Weighted clusters for the spin-1/2 Heisenberg model in a field on the rectangular lattice, J = (1, 0.8), h = 0.8

Spins 1/2 sit on the infinite rectangular lattice (a square lattice of coupled chains). Its 2D cell has one site (A), and A(1,0) is A shifted by (1,0) cells. Each cell's two bonds form two symmetry classes:
class 1, J₁ = 1: A–A(1,0) (making chains)
class 2, J₂ = 0.8: A–A(0,1) (making chains)
H = Σ J Sᵢ·Sⱼ − h Σ Sᶻᵢ counts each bond once, with h = 0.8 and ħ = 1. Bound the ground-state energy per site, e.

Bounds are rounded outwards (lower ones down, upper ones up). Unless stated otherwise, gaps and percentages come from the printed numbers.

Let c₁, c₂ be the means of ⟨S·S⟩ over each class and m that of ⟨Sᶻ⟩ over the sites. Then e = c₁ + 0.8 c₂ − 0.8 m. Let each bond take the field (2/9)|J| from each end. One bond splits by its total Sᶻ, with levels −0.75, 0.25, 1/36, 17/36 in class 1; −0.6, 0.2, 1/45, 17/45 in class 2. Term by term, e ≥ −0.75 − 0.6 = −1.3500.

Any state bounds e from above. These repeat a unit along the given cell vectors, perhaps with commuting or disjoint gates on top, so that interval arithmetic can evaluate them on the infinite lattice.
optimized unit | repeated by | e ≤
two unentangled spins | (1,1) (1,−1) | −0.4944
two spins with 4 commuting gates exp(−iθSᶻSᶻ), one a bond, in local axes | (1,1) (1,−1) | −0.6098
one 16-site cluster | (4,0) (0,4) | −0.5964
one 16-site cluster joined by three 4-site gates | (4,0) (0,4) | −0.6285

For Anderson's cluster bound, spread one cell's total couplings, 1 for c₁, 0.8 for c₂ and −0.8 for m, over the matching terms in a cluster, to make an operator W. Averaged over its symmetry copies, ⟨W⟩ = e in the ground state, so e ≥ λ for its lowest eigenvalue λ. The weights can be tuned, and other terms added with weights that cancel over equivalent places, since neither changes that average. These are six of 43 clusters tried with tuned weights, each the best trade-off of bound and simplicity in its size range, except V, picked as a weaker contrast:
I, A with its four neighbours: A, A(0,1), A(0,−1), A(1,0), A(−1,0)
II, A with its four neighbours and two further sites: A, A(0,1), A(0,−1), A(1,0), A(−1,0), A(2,0), A(−2,0)
III, a class-1 bond with its six neighbours: A, A(1,0), A(−1,0), A(2,0), A(0,1), A(0,−1), A(1,1), A(1,−1)
IV, a square with its eight neighbours: A, A(1,0), A(1,1), A(0,1), A(−1,0), A(2,0), A(−1,1), A(2,1), A(0,−1), A(1,−1), A(0,2), A(1,2)
V, a square with four of its eight neighbours and four further sites: A, A(1,0), A(1,1), A(0,1), A(−1,0), A(2,0), A(−1,1), A(2,1), A(−2,0), A(3,0), A(−2,1), A(3,1)
VI, a class-1 bond with its six neighbours and six further sites: A, A(1,0), A(−1,0), A(2,0), A(−2,0), A(3,0), A(0,1), A(0,−1), A(1,1), A(1,−1), A(−1,1), A(−1,−1), A(2,1), A(2,−1)

The table has certified lower bounds on e, with the number of free weights in brackets. The gap is from a row's best bound to the best trial state's energy, relative to that energy's magnitude, 0.6285.
cluster | sites | bonds by class | equal weights | tuned weights | added pair terms | added three-site terms | gap | seconds
I | 5 | 2+2 | −0.9185 | −0.7134 (2) | none free | none free | 14% | 0.2
II | 7 | 4+2 | −0.8717 | −0.7092 (4) | −0.7048 (8) | −0.7037 (16) | 12% | 0.8
III | 8 | 5+4 | −0.7765 | −0.6975 (4) | −0.6923 (10) | −0.6823 (27) | 8.6% | 1
IV | 12 | 8+8 | −0.7317 | −0.6765 (6) | −0.6652 (24) | −0.6580 (123) | 4.7% | 26
V | 12 | 10+6 | −0.7651 | −0.7447 (6) | −0.7429 (26) | −0.7385 (142) | 18% | 48
VI | 14 | 11+8 | −0.7314 | −0.6729 (9) | −0.6616 (43) | not run | 5.3% | 21
On IV, tuned weights close 53% of the gap from −0.7317, added pair terms 11% and added three-site terms 7.0%. The 8 sites of III beat the 12 of V by 0.0562.

Number the sites of IV from 1 to 12. Each row's terms share its weight evenly.
for | terms | equal weight | mean in a ground state of that W | tuned weight
c₁ | 1–2, 3–4 | 0.25 | −0.325 | 0.49
c₁ | 1–5, 2–6, 3–8, 4–7 | 0.5 | −0.391 | 0.49
c₁ | 9–10, 11–12 | 0.25 | −0.528 | 0.02
c₂ | 1–4, 2–3 | 0.2 | −0.263 | 0.41
c₂ | 1–9, 2–10, 3–12, 4–11 | 0.4 | −0.314 | 0.37
c₂ | 5–7, 6–8 | 0.2 | −0.392 | 0.02
m | 1, 2, 3, 4 | −4/15 | 0.050 | −0.65
m | 5, 6, 7, 8 | −4/15 | 0.123 | −0.09
m | 9, 10, 11, 12 | −4/15 | 0.077 | −0.06
Equal weights let c₁ be −0.528 on 9–10 but −0.325 on the equivalent 1–2. Tuning gives these two terms the weights 0.010 and 0.25, and both means become −0.368 in a mixture of the tuned W's lowest states. For total Sᶻ = −1, 0, 1, 2, 3, W's lowest levels are −0.6537, −0.6762, −0.6765, −0.6622, −0.6302, and no other sector goes below the least of them. With these rounded weights, interval Cholesky factorization proves W ≥ −0.6766, so e ≥ −0.6766. The table's −0.6765 comes from a separate certificate, with the weights tuned to seven decimals.

That optimum still tells apart operators that the lattice makes equivalent. Added terms equalize the sets (a), (b) and (c) in turn, each the best of up to four tried, using seven of the 18 further free weights.
set | added terms | mean just before its turn | weight
(a) | SˣSˣ + SʸSʸ on 1–3, 2–4 | 0.163 | −0.11
(a) | SˣSˣ + SʸSʸ on 1–7, 2–8, 3–6, 4–5 | 0.182 | 0.132
(a) | SˣSˣ + SʸSʸ on 1–10, 2–9, 3–11, 4–12 | 0.184 | −0.215
(a) | SˣSˣ + SʸSʸ on 5–9, 6–10, 7–11, 8–12 | 0.228 | 0.193
(b) | Sᶻ₁Sᶻ₃, Sᶻ₂Sᶻ₄ | 0.040 | −0.033
(b) | Sᶻ₂Sᶻ₈, Sᶻ₃Sᶻ₆, Sᶻ₄Sᶻ₅, Sᶻ₁Sᶻ₇ | 0.048 | 0.081
(b) | Sᶻ₁Sᶻ₁₀, Sᶻ₄Sᶻ₁₂, Sᶻ₂Sᶻ₉, Sᶻ₃Sᶻ₁₁ | 0.050 | −0.161
(b) | Sᶻ₅Sᶻ₉, Sᶻ₇Sᶻ₁₁, Sᶻ₆Sᶻ₁₀, Sᶻ₈Sᶻ₁₂ | 0.071 | 0.113
(c) | SˣSˣ + SʸSʸ on 1–8, 2–7, 3–5, 4–6 | −0.174 | 0.093
(c) | SˣSˣ + SʸSʸ on 5–10, 6–9, 7–12, 8–11 | −0.197 | −0.093
The nine earlier weights are now 0.482, 0.533, −0.015, 0.41, 0.371, 0.019, −0.636, −0.114, −0.05. With this rounding, W ≥ −0.6671, so e ≥ −0.6671, a gain of 0.0095. With unrounded weights, the three steps bring 58%, 33% and 9% of the gain. The table's −0.6652 comes from a separate certificate, with all 24 free weights tuned to seven decimals.

The best lower bound is the table's entry for IV with added three-site terms, whose certificate isn't printed. So −0.6580 ≤ e ≤ −0.6285, which is 0.1341 to 0.1636 below the unentangled state's −0.4944. Diagonalizing 16 sites with periods (4,0) (0,4) gives an uncertified −0.6518.
uncertified mean | optimum of cluster IV | best trial state | difference × coefficient in e
c₁ | −0.3564 | −0.3348 | 0.0216
c₂ | −0.3048 | −0.2897 | 0.0121
m | 0.0722 | 0.0775 | −0.0042
The last column adds up to 0.0295, which is cluster IV's gap.

Retuning cluster IV, without added terms, at other values of h gives these bounds, beside its uncertified means:
h | e ≥ | c₁ | c₂ | m
0.2 | −0.6544 | −0.39 | −0.33 | 0.01
0.4 | −0.6573 | −0.39 | −0.32 | 0.02
0.6 | −0.6644 | −0.38 | −0.32 | 0.05
1 | −0.6928 | −0.36 | −0.31 | 0.08
1.2 | −0.7112 | −0.35 | −0.30 | 0.11
1.6 | −0.7658 | −0.29 | −0.26 | 0.17
Used as a trial state at another h, the original ground state has energy e + (−m)(h − 0.8), which can't be below that row's bound. Since e ≤ −0.6285, h = 1.6 gives m ≤ (−0.7658 + 0.6285)/(−0.8) ≤ 0.172 and h = 0.2 gives m ≥ (−0.6544 + 0.6285)/0.6 ≥ −0.044.